Exactly solvable pieces for the spin-5/2 Heisenberg model on a modulated square lattice, J = (1, 1/2)

Spins 5/2 sit on an infinite square lattice with a periodic pattern of couplings. Its 2D cell has four sites (A, B1, B2, C), and B1(0,−1) is B1 shifted by (0,−1) cells. Each cell's eight bonds form two symmetry classes:
class 1, J₁ = 1: A–B1, A–B1(0,−1), A–B2, A–B2(1,0) (making a connected net)
class 2, J₂ = 1/2: B1–C, B1–C(1,0), B2–C, B2–C(0,−1) (making a connected net)
H = Σ J Sᵢ·Sⱼ counts each bond once, with ħ = 1. Bound the ground-state energy per site, e.

Decimal bounds are rounded outwards (lower ones down, upper ones up). Gaps and percentages come from the printed numbers.

Let cₖ be the mean of ⟨S·S⟩ over class k. The classes have 1 and 1 bonds per site, so e = c₁ + (1/2)c₂. An operator inequality on a small piece, averaged over its symmetry copies, constrains c₁ and c₂ in any state. Minimizing e under such constraints gives a lower bound. A piece's sites are numbered as listed, and a sum of spins shares its letter with its quantum number.

Single bonds allow −35/4 ≤ c₁, c₂ ≤ 25/4, so e ≥ −105/8, with the optimum c = (−35/4, −35/4).

Stars.
(a) On the four-arm star {A, B1, B2, B1(0,−1), B2(1,0)}, K = S₂+S₃+S₄+S₅ and T = S₁+K give S₁·K = (1/2)T(T+1) − (1/2)K(K+1) − 35/8, with minimum −55/2 at (K, T) = (10, 15/2) (next −25 at (9, 13/2), then −45/2 at (8, 11/2)). Its four bonds of class 1 give 4c₁ ≥ −55/2, which the last optimum's −35 violates.
(b) The four-arm star {C, B1, B2, B1(−1,0), B2(0,1)} has the levels of (a). Its four bonds of class 2 give 4c₂ ≥ −55/2, which the last optimum's −35 violates.
By (a) and (b), e = (1/4)(4c₁) + (1/8)(4c₂) ≥ −55/8 − 55/16 = −165/16, now at c = (−55/8, −55/8).

Complete multipartite pieces.
(c) On the square {A, C, B1, B2} (opposite corners first), K = S₁+S₂, L = S₃+S₄ and T = K+L give K·L = (1/2)T(T+1) − (1/2)L(L+1) − (1/2)K(K+1), with minimum −30 at (K, L, T) = (5, 5, 0) (next −29 at (5, 5, 1)). Its bonds 1–3, 1–4 (class 1) and 2–3, 2–4 (class 2) give 2c₁ + 2c₂ ≥ −30, which the last optimum's −55/2 satisfies.
They gain nothing, as c = (−55/8, −55/8) still satisfies the one inequality kept for these pieces.

Trial states give upper bounds.
Put B1 and B2 down and A and C up in every cell. Then 4 of 4 and 4 of 4 bonds are antiparallel, so c = (−25/4, −25/4) and e ≤ −75/8 = −9.375.
On each antiparallel bond, with i up and j down, now apply exp(−2iθ SˣᵢSʸⱼ), and write s = sin θ, u = cos θ. These gates commute, and a partner of spin S shortens a site's mean spin by u^(2S). Summing 2S over a site's partners gives m = 20. With g = uᵐ⁻¹, a gated bond's ⟨S·S⟩ is multiplied by gᵢgⱼ + s(gᵢ + gⱼ):
  c₁ = −(25/4)u³⁸ − (25/2)su¹⁹
  c₂ = −(25/4)u³⁸ − (25/2)su¹⁹
At s = 0.05, c ≈ (−6.5700, −6.5700) and e ≤ −9.8550.

Each row keeps the pieces above it, except in the last column. Gaps run from the exact fractions above to the −9.8550 of the gated state, relative to its magnitude.
pieces added | inequalities kept for these pieces (the strongest for each left side) | e ≥ | gap | e ≥ from these and single bonds
single bonds | 4 | −13.1250 | 33% | −13.1250
stars | 5 | −10.3125 | 4.6% | −10.3125
complete multipartite pieces | 1 | −10.3125 | 4.6% | −11.8750
The last column also rests on:
  for complete multipartite pieces, e = (1/2)c₁ + (1/4)(2c₁ + 2c₂) ≥ −35/8 − 15/2 = −95/8
Of the inequalities kept in all rows together, three aren't printed above, as no bound in the table needs them.

So −10.3125 ≤ e ≤ −9.8550. The gated state leaves slack 1.2200 in (a) and 1.2200 in (b). Multiplied by 1/4 and 1/8, that is 67% and 33% of the gap of 0.4575. With e ≤ −9.8550, the inequalities above force −6.875 ≤ c₁ ≤ −6.417; −6.875 ≤ c₂ ≤ −5.960. Separable pairs have c₁ ≥ −25/4, so there are entangled bonds in class 1.